Classical Heisenberg spins on the stuffed honeycomb lattice, with J₁, J₁′, J₂, J₂′ and J₃′

The infinite stuffed honeycomb lattice consists of the integer points (x, y), of type A where x − y is divisible by 3 and B elsewhere, with metric R² = x² + xy + y². Each site has a classical unit vector S in three dimensions, and H = Σ J Sᵢ·Sⱼ, counting each pair once, with couplings labelled by symmetry class.

class | R² | example | pairs per site
1 | 1 | (0,0) to (1,0), A–B | 2
1′ | 1 | (1,0) to (0,1), B–B | 1
2 | 3 | (2,0) to (0,1), B–B | 2
2′ | 3 | (0,0) to (1,1), A–A | 1
3′ | 4 | (−1,0) to (1,0), B–B | 1

Bound the ground-state energy per site, E₀, for (J₁, J₁′, J₂, J₂′, J₃′) = (12, −9, 2, −1, −2), (−8, 4, 4, 2, 3), (−20, 13, 4, 2, 1) and (12, 8, 6, −3, 13).

Decimal bounds are rounded outwards (lower ones down, upper ones up). Gaps come from the printed bounds.

The Luttinger–Tisza method relaxes |S| = 1 on every site to ⟨|S|²⟩ = 1 on average. The energy is then a quadratic form in Fourier modes, so E₀ ≥ min λ(k), where λ is the lowest eigenvalue of Λ = ½ Σ J e^(ik·r), summed over the separations r from one sublattice to another. Here k·r = ux + vy, and the sublattices are those of (0,0), (0,1) and (1,0). The nonzero upper entries are
Λ₁₁ = J₂′(cos(2u−v) + cos(u+v) + cos(u−2v))
Λ₁₂ = (1/2)J₁(e^(i(u−v)) + e^(iv) + e^(−iu))
Λ₁₃ = (1/2)J₁(e^(iu) + e^(−iv) + e^(i(−u+v)))
Λ₂₂ = Λ₃₃ = J₂(cos(2u−v) + cos(u+v) + cos(u−2v))
Λ₂₃ = (1/2)J₁′(e^(i(u−v)) + e^(iv) + e^(−iu)) + (1/2)J₃′(e^(2iu) + e^(−2iv) + e^(i(−2u+2v)))

Symmetric points of the zone, with some exact eigenvalues, are:
k₁ = (0°, 0°): (6J₂ − 3J₁′ − 3J₃′)/2, and two more
k₂ = (120°, 0°): −3J₂′/2, −3J₂/2 (×2)
k₃ = (120°, 60°): (J₁′ − 2J₂ − 3J₃′)/2, and two more

For (12, −9, 2, −1, −2), in terms of each class's mean C = ⟨Sᵢ·Sⱼ⟩, the energy per site is E = 24C₁ − 9C₁′ + 4C₂ − C₂′ − 2C₃′ ≥ −40. A squared sum of the spins a, b, c, … of a cluster is never negative, and averaging it over the cluster's symmetry images constrains these means. Brackets give the classes of its pairs. Elaborate squares can do better than simple ones, but are listed only where they match the best bound from λ.
On the straight row a (−1,0), b (0,0), c (1,0) [ab, bc in class 1; ac in 3′], ⟨|a + 2b + c|²⟩ = 6 + 8C₁ + 2C₃′, so L₁ = 3 + 4C₁ + C₃′ ≥ 0.
On the right triangle a (−1,0), b (1,0), c (0,1) [bc in 1′; ac in 2; ab in 3′], ⟨|a − 2b + c|²⟩ = 6 − 4C₁′ + 2C₂ − 4C₃′, so L₂ = 3 − 2C₁′ + C₂ − 2C₃′ ≥ 0. So E + 32 = 6L₁ + 4L₂ + (1 − C₁′) + (1 − C₂′) ≥ 0.
In floating point, λ = −32.4806, −3, −8.2684 at the symmetric points. The least found is −32.4806, at k₁. That is weaker than the bound so far. The eigenvector at (0°, 0°) would need |S|² = (1.28, 0.86, 0.86) on the sublattices.
Lyons and Kaplan fix ⟨|S|²⟩ on each type of site, so a shift of Λ’s diagonal that sums to zero costs unit spins nothing. Adding 7 on A and −7/2 on B lifts the least λ to −32, at k₁.
Collinear spins at azimuth k·r + φ on the site at r (one φ for each sublattice), with k = (0°, 0°), φ = (0°, 180°, 180°), all at polar angle 90° (as whenever none is given), have C = (−1, 1, 1, 1, 1) and E = −32. So E₀ = −32. Relative to the size of the upper bound, the gaps were 25% (bonds) and 0 (squares).

For (−8, 4, 4, 2, 3), E = −16C₁ + 4C₁′ + 8C₂ + 2C₂′ + 3C₃′ ≥ −33.
On the rhombus a (0,0), b (1,0), c (0,1), d (1,1) [ab, ac, bd, cd in 1; bc in 1′; ad in 2′], ⟨|a − b − c + d|²⟩ = 4 − 8C₁ + 2C₁′ + 2C₂′, so L₃ = 2 − 4C₁ + C₁′ + C₂′ ≥ 0.
On the centred triangle a (1,−1), b (−1,0), c (0,0), d (0,1) [ac, bc, cd in 1; ab, ad, bd in 2], ⟨|a + b − c + d|²⟩ = 4 − 6C₁ + 6C₂, so L₄ = 2 − 3C₁ + 3C₂ ≥ 0.
On the centred triangle a (2,−1), b (0,0), c (1,0), d (1,1) [ac, bc, cd in 1; ab, ad, bd in 2′], ⟨|a + b − c + d|²⟩ = 4 − 6C₁ + 6C₂′, so L₅ = 2 − 3C₁ + 3C₂′ ≥ 0.
On a (0,−1), b (−1,0), c (0,0), d (1,0), e (0,1) [ac, bc, cd, ce in 1; ab, de in 1′; ad, be in 2; ae, bd in 3′], L₆ = ⟨|a + b − c + d + e|²⟩ = 5 − 8C₁ + 4C₁′ + 4C₂ + 4C₃′ ≥ 0. So E + 39/4 = L₃ + (5/3)L₄ + (1/3)L₅ + (3/4)L₆ ≥ 0.
Here λ = −4.6196, −6, −7.4124 at the symmetric points. The least found is −8.7139, at k = (78.9°, 0°). A grid of N steps along each reciprocal period misses at most B(2π/N)²/8, where B sums bounds on Λ's second derivatives in those phases. With B = 32, the grids N = 8, 64, 8192 (refined only where needed, in interval arithmetic) have the least λ = −8.5882, −8.7139, −8.7139, and so prove E₀ ≥ −11.1, −8.753, −8.7140, in 0.1 s. The eigenvector there would need |S|² = (1.54, 0.73, 0.73) on the sublattices.
Adding 59/25 on A and −59/50 on B lifts the least λ to −67/8, at k = (86.4°, 0°). With B = 32, the grid N = 8192 has the least λ = −67/8, and so proves E₀ ≥ −8.3751, in 0.1 s.
Coplanar spins with k = (86.4°, 0°), φ = (0°, 0°, 0°) have C = (0.37519, 0.37519, −0.28884, −0.28884, −0.32808) and E ≤ −8.3749. So −8.3751 ≤ E₀ ≤ −8.3749. The gaps were 294% (bonds), 16% (squares), 4.0% (Luttinger–Tisza) and 0.0024% (Lyons–Kaplan, all from the grid and rounding).

For (−20, 13, 4, 2, 1), E = −40C₁ + 13C₁′ + 8C₂ + 2C₂′ + C₃′ ≥ −64.
On the rhombus a (0,0), b (1,0), c (−1,1), d (0,1) [ab, ac, ad in 1; bd, cd in 1′; bc in 2], L₇ = ⟨|b + c + d − 2a|²⟩ = 7 − 12C₁ + 4C₁′ + 2C₂ ≥ 0.
On the sites of L₇, ⟨|b + c + d − a|²⟩ = 4 − 6C₁ + 4C₁′ + 2C₂, so L₈ = 2 − 3C₁ + 2C₁′ + C₂ ≥ 0.
On a (1,−1), b (−1,0), c (0,0), d (1,0), e (0,1) [ac, bc, cd, ce in 1; ad, de in 1′; ab, ae, be in 2; bd in 3′], ⟨|a + b − 2c + d + e|²⟩ = 8 − 16C₁ + 4C₁′ + 6C₂ + 2C₃′, so L₉ = 4 − 8C₁ + 2C₁′ + 3C₂ + C₃′ ≥ 0. So E + 67/3 = 2L₃ + (1/6)L₄ + (5/3)L₇ + (7/6)L₈ + L₉ ≥ 0.
Here λ = −25.0225, −6, −20.0688 at the symmetric points. The least found is −25.0225, at k₁. That is weaker than the bound so far. The eigenvector at (0°, 0°) would need |S|² = (1.9548, 0.5226, 0.5226) on the sublattices.
Adding 247/25 on A and −247/50 on B lifts the least λ to −20.8914, at k₃. With B = 122/3, the grid N = 8192 has the least λ = −20.89136, and so proves E₀ ≥ −20.8914.
Collinear spins with k = (120°, 60°), φ = (0°, −60°, 60°) have C = (1/3, −1/3, −1/3, −1/3, 1) and E = −20. Coplanar spins with k = (120°, 60°), φ = (0°, −60°, 60°) and polar angles (142.6°, 119.1°, 119.1°) have C = (0.563255, −0.017971, −0.017971, 0.508126, 1) and E ≤ −20.8913. So −20.8914 ≤ E₀ ≤ −20.8913. The gaps were 206% (bonds), 6.9% (squares) and 0.00048% (Lyons–Kaplan, all from the grid and rounding).

For (12, 8, 6, −3, 13), E = 24C₁ + 8C₁′ + 12C₂ − 3C₂′ + 13C₃′ ≥ −60.
On the sites of L₆, L₁₀ = ⟨|a + b + c + d + e|²⟩ = 5 + 8C₁ + 4C₁′ + 4C₂ + 4C₃′ ≥ 0.
On the rectangle a (0,−1), b (−1,0), c (1,0), d (0,1) [ab, cd in 1′; ac, bd in 2; ad, bc in 3′], ⟨|a − b − c + d|²⟩ = 4 − 4C₁′ − 4C₂ + 4C₃′, so L₁₁ = 1 − C₁′ − C₂ + C₃′ ≥ 0.
On the centred triangle a (1,−1), b (1,0), c (2,0), d (0,1) [ab, bc, bd in 1′; ac, ad, cd in 2], ⟨|a − b + c + d|²⟩ = 4 − 6C₁′ + 6C₂, so L₁₂ = 2 − 3C₁′ + 3C₂ ≥ 0.
On the sites of L₁, L₁₃ = ⟨|a + b + c|²⟩ = 3 + 4C₁ + 2C₃′ ≥ 0. So E + 247/12 = (11/4)L₁₀ + L₁₁ + (2/3)L₁₂ + (1/2)L₁₃ + 3(1 − C₂′) ≥ 0.
Here λ = −18.5258, −9, −43/2 at the symmetric points. The least found is −43/2, at k₃. That is weaker than the bound so far. The eigenvector at (−60°, 60°) would need |S|² = (0, 3/2, 3/2) on the sublattices.
Adding −9/4 on A and 9/8 on B lifts the least λ to −20.3766, at k₁. With B = 72, the grid N = 8192 has the least λ = −20.37656, and so proves E₀ ≥ −20.3766.
Coplanar spins with k = (49.4°, −49.4°), φ = (0°, 155.8°, −155.8°) have C = (−0.276746, 0.386376, −0.233262, −0.233262, −0.846698) and E ≤ −16.6573. Coplanar spins with k = (0°, 180°), φ = (0°, 180°, 0°) and polar angles (0°, 104.7°, 104.7°) have C = (−0.253758, 0.376262, −0.247476, 1, −0.871214) and E ≤ −20.3755. So −20.3766 ≤ E₀ ≤ −20.3755. The gaps were 194% (bonds), 1.0% (squares) and 0.0054% (Lyons–Kaplan).